Fermions at fillings 1/3, 1/2 and 3/4 of the lowest Landau level, with V₁ = 1, V₃ = 0.1 and V₇ = 0.1

Spin-polarized fermions on the infinite plane are confined to the lowest Landau level, with ν particles per flux quantum. A pair with relative angular momentum m costs Vₘ, with V₁ = 1, V₃ = 0.1 and V₇ = 0.1, and all others zero. We bound e, the least energy per particle, in this projected model.

Bounds are rounded outwards: lower ones down, and upper ones (the trial states' energies) up. Gaps and percentages come from the printed numbers.

The guiding centres Rⱼ have a structure factor s = ⟨|Σⱼ exp(ik·Rⱼ)|²⟩/N ≥ 0, averaged over angles and without the mean density's peak. Write x = k² and [f] = ∫s f exp(−x/2) dx. A particle has on average aₘ = 2ν − 2(−1)ᵐ + [Lₘ] ≥ 0 partners of relative angular momentum m, with Laguerre's Lₘ(x). The statistics make aₘ = 0 for even m. Pairs of holes can't be negative in number either, so aₘ ≥ 8 − 4/ν for odd m. With U = L₁ + 0.1L₃ + 0.1L₇ = 6/5 − 2x + (6/5)x² − (3/5)x³ + (7/48)x⁴ − (7/400)x⁵ + (7/7200)x⁶ − (1/50400)x⁷, e = ½ΣVₘaₘ = 1.2ν + 1.2 + [U]/2. Since s ≥ 0, any W ≤ U has [W] ≤ [U]. A certificate is a W whose moment the constraints bound from below. Interval arithmetic proves each inequality for all x > 0.

Those are the pair constraints. For three-fermion operators O, ⟨O†O + OO†⟩ ≥ 0 gives matrix conditions on the same unknowns. T2 is for a pair with odd m and a hole with angular momentum j about it, up to some m + j. Its diagonal is aₘ/4 + [ψ] ≥ 1, where ψ = 2(i!/(i + l)!) xˡ Lᵢ⁽ˡ⁾(x)² exp(−x/2), i = min(m, j) and l = |m − j|. T1 is for three particles, up to some total angular momentum, and starts with 3a₁ + a₃ ≥ 16 − 16/(3ν).

ν = 1/3. Use T2 for m = 1 and j = 2, with ψ = x(2 − x)² exp(−x/2). The optimum with pair constraints alone violates it, with a₁/4 + [ψ] = 0.952.
W = −0.37L₀ + 0.850225L₁ − 0.1883L₂ − 0.0293L₄ + 0.0052L₆ + 0.1039L₇ + 0.0015L₈ + 0.0003L₉ − 0.0001L₁₀ + 0.1793ψ = 0.373425 − 1.128625x + 1.9441x²/2 − 3.7205x³/6 + 3.807x⁴/24 − 2.3097x⁵/120 + 0.7787x⁶/720 − 0.1147x⁷/5040 − 0.0003x⁸/40320 + 0.0007x⁹/362880 − 0.0001x¹⁰/3628800 + 0.1793ψ ≤ U

x | 0.5 | 1 | 2.2 | 4.2 | 7 | 9.4 | 15
U | 0.434 | −0.071 | −1.161 | −3.098 | −5.736 | −13.62 | −5.898
W | 0.141 | −0.154 | −1.161 | −3.098 | −5.746 | −13.62 | −5.986

So [W] = −2.89155 − 0.74685ν + 0.8054a₁ + 0.1039a₇ + 0.0003a₉ + 0.1793(a₁/4 + [ψ] − 1), and e ≥ 1.6 − 1.57025 = 0.02975.

ν = 1/2. Use T2 for m = 1 and j = 4, with ψ = (1/12)x³(4 − x)² exp(−x/2). The optimum with pair constraints alone violates it, with a₁/4 + [ψ] = 0.581.
W = −0.386L₀ + (35/32)L₁ − 0.031L₂ + 0.334L₃ + 0.098L₄ − 0.011L₆ + 0.101L₇ + 0.367ψ = 1.19875 − 3.06675x + 3.515x²/2 − 4.041x³/6 + 3.468x⁴/24 − 2.055x⁵/120 + 0.696x⁶/720 − 0.101x⁷/5040 + 0.367ψ ≤ U

x | 0.5 | 1 | 2 | 3.1 | 4 | 5.8 | 10 | 15
U | 0.434 | −0.071 | −0.967 | −2.076 | −2.930 | −4.299 | −16.66 | −5.898
W | 0.066 | −0.489 | −1.109 | −2.081 | −2.965 | −4.313 | −21.03 | −17.53

So [W] = −6643/2400 + 0.101a₇ + 0.367(a₁/4 + [ψ] − 1) + 0.334(3a₁ + a₃ − 16/3), and e ≥ 1.8 − 6643/4800 = 1997/4800.

ν = 3/4. Take W = U.

So [W] = −1 + (a₁ − 8/3) + 0.1(a₃ − 8/3) + 0.1(a₇ − 8/3), and e ≥ 2.1 − 0.5 = 1.6.

Upper bounds come from Hartree–Fock states. Uniform occupation gives 2νΣVₘ, and each density wave adds its direct energy less its exchange. Laughlin's 1/p state has aₘ = 0 for m < p, so its energy is at most the largest that the constraints then allow. Each crystal starts as named and is iterated towards self-consistency, which changes its pattern where marked. Five crystals that converged poorly, and one with nearly the same aₘ as another, are left out.

State | ν = 1/3 | ν = 1/2 | ν = 3/4
uniform occupation | 0.800 | 1.200 | 1.800
stripes | 0.383 (period 3.7) | 0.841 (period 3.6) | 1.670 (period 3.8)
triangular Wigner crystal | 0.287 | 0.791 | 1.649 (of holes)
Laughlin fluid | 0.341 (1/3) | – | –
triangular crystal of 2-particle bubbles | – | 0.933 | 1.655 (of holes, relaxed to a honeycomb)
triangular crystal of 3-particle bubbles | – | 0.903 (relaxed to another pattern) | –
domains of Laughlin's 1/3 and 2/3 | – | 1.027 | –

Optimized lower bounds follow, first from the pair constraints up to a given m, and last with one group of them left out.

Constraints | ν = 1/3 | ν = 1/2 | ν = 3/4 | Time
m ≤ 7 | 0 | 0.312 | 1.600 | 0.03 s
m ≤ 11 | 0.015 | 0.315 | 1.600 | 0.03 s
m ≤ 15 | 0.025 | 0.315 | 1.600 | 0.05 s
m ≤ 19 | 0.026 | 0.315 | 1.600 | 0.07 s
pairs and T1 to 15 | 0.026 | 0.469 | 1.600 | 0.2 s
pairs and T2 to 4 | 0.030 | 0.337 | 1.600 | 0.07 s
pairs and T2 to 10 | 0.075 | 0.548 | 1.600 | 0.3 s
pairs and T1 to 15 and T2 to 16 | 0.089 | 0.569 | 1.600 | 1.1 s
m ≤ 19 without aₘ ≥ 0 | −0.402 | 0.299 | 1.599 | –
m ≤ 19 without hole pairs | – | – | 1.349 | –

With gaps relative to the best trial energy:
At ν = 1/3, 0.089 ≤ e ≤ 0.287 (69%); T1 and T2 close 24% of the gap that pairs leave.
At ν = 1/2, 0.569 ≤ e ≤ 0.791 (28%); T1 and T2 close 53% of the gap that pairs leave.
At ν = 3/4, 1.600 ≤ e ≤ 1.649 (3.0%); T1 and T2 add nothing visible to the pair constraints.

The first amplitudes at the relaxations' optima are uncertified, and 0 means under 0.0005.

m | 1 | 3 | 5 | 7
ν = 1/3: aₘ with pair constraints | 0 | 0.53 | 4.92 | 0
with T1 and T2 | 0 | 1.78 | 2.41 | 0
in the best trial state | 0.28 | 1.40 | 2.08 | 1.51
ν = 1/2: aₘ with pair constraints | 0.17 | 4.61 | 1.66 | 0
with T1 and T2 | 0.72 | 3.21 | 2.11 | 0.98
in the best trial state | 1.17 | 2.58 | 1.99 | 1.50
ν = 3/4: aₘ with pair constraints | 2.67 | 2.67 | 3.90 | 2.67
in the best trial state | 2.69 | 2.85 | 3.14 | 3.26